The transverse-field Ising model on an open chain of 8, at Γ = 0.5

With Pauli matrices on 8 sites, H = C − Γ Σ Xᵢ and C = Σ J ZᵢZⱼ over 7 bonds:
J = 1 on 1–2, 2–3, 3–4, 4–5, 5–6, 6–7, 7–8
Bound the lowest energy E₀.

Bounds are rounded outwards (lower ones down, upper ones up), and the values g(b) are rounded down before they are summed. Errors come from the printed bounds.

C is least, −7, in 2 configurations, such as {1,3,5,7} down. So −7 − 8×0.5 = −11 ≤ E₀ ≤ −7. Give each site half of its bonds' energy, of size at most ½Σ|J|. Xᵢ anticommutes with that, so E₀ ≥ −2×√(0.5² + 0.5²) − 6×√(0.5² + 1²) ≥ −8.123.

No off-diagonal element is positive, so E₀ ≥ min Hψ/ψ over configurations, for any ψ > 0 (Barta). Take ψ = r^(C/2) with r = 0.48. If flipping site i raises C by 2bᵢ, then Hψ/ψ = Σ g(bᵢ) with g(b) = −b/2 − 0.5×0.48ᵇ, which is at least −1.116 at b = 2, −0.74 at 1, −0.5 at 0, −0.542 at −1, −1.171 at −2. The worst configuration at each value of C:
C | configurations | down spins of the worst | Hψ/ψ
−7 | 2 | {1,3,5,7} | 6g(2) + 2g(1) ≥ −8.176
−5 | 14 | {2,4,6} | 5g(2) + g(1) + g(0) + g(−1) ≥ −7.362
−3 | 42 | {1,3,5} | 4g(2) + g(1) + g(0) + g(−1) + g(−2) ≥ −7.417
−1 | 70 | {2,4} | 3g(2) + g(1) + g(0) + g(−1) + 2g(−2) ≥ −7.472
1 | 70 | {1,3} | 2g(2) + g(1) + g(0) + g(−1) + 3g(−2) ≥ −7.527
3 | 42 | {2} | g(2) + g(1) + g(0) + g(−1) + 4g(−2) ≥ −7.582
5 | 14 | {1} | g(1) + g(0) + g(−1) + 5g(−2) ≥ −7.637
7 | 2 | {} | 2g(−1) + 6g(−2) ≥ −8.11
So Barta's bound is E₀ ≥ −8.176.

The eigenvector certifies −7.64060 ≤ E₀ ≤ −7.64059. It has mean X ≈ 0.33, and weight ≈ 0.78 on the 2 minima of C. Optimized Barta and Rayleigh bounds, with sizes counted after symmetry, and errors from that upper end relative to the 0.64059 that it gains below −7:
  log ψ ∝ C (1 parameter): −8.168 (82%) and −7.312 (51%)
  a weight per bond (4 parameters): −8.092 (70%) and −7.347 (46%)
  + ZᵢZⱼ at distance 2 (7 parameters): −7.777 (21%) and −7.543 (15%)
  + all ZᵢZⱼ (16 parameters): −7.690 (7.7%) and −7.620 (3.2%)
Minimizing ⟨H⟩ subject only to ⟨O†O⟩ ≥ 0 needs no enumeration. It gives −7.793 (24%; 52 moments) with O spanned by 1 and single Paulis, −7.793 (24%; 82 moments) with bond ZZ too and −7.6497 (1.4%; 349 moments, 0.1 s) with all bond strings.

The two simple lower bounds at other fields, each retuned:
Γ | anticommutation ≥ | r | Barta ≥ | E₀ ≤
0.25 | −7.31 | 0.342 | −7.35 | −7.15
1 | −10.73 | 0.641 | −10.75 | −9.83
3 | −25.06 | 0.849 | −25.07 | −24.58
10 | −80.33 | 0.9513 | −80.33 | −80.17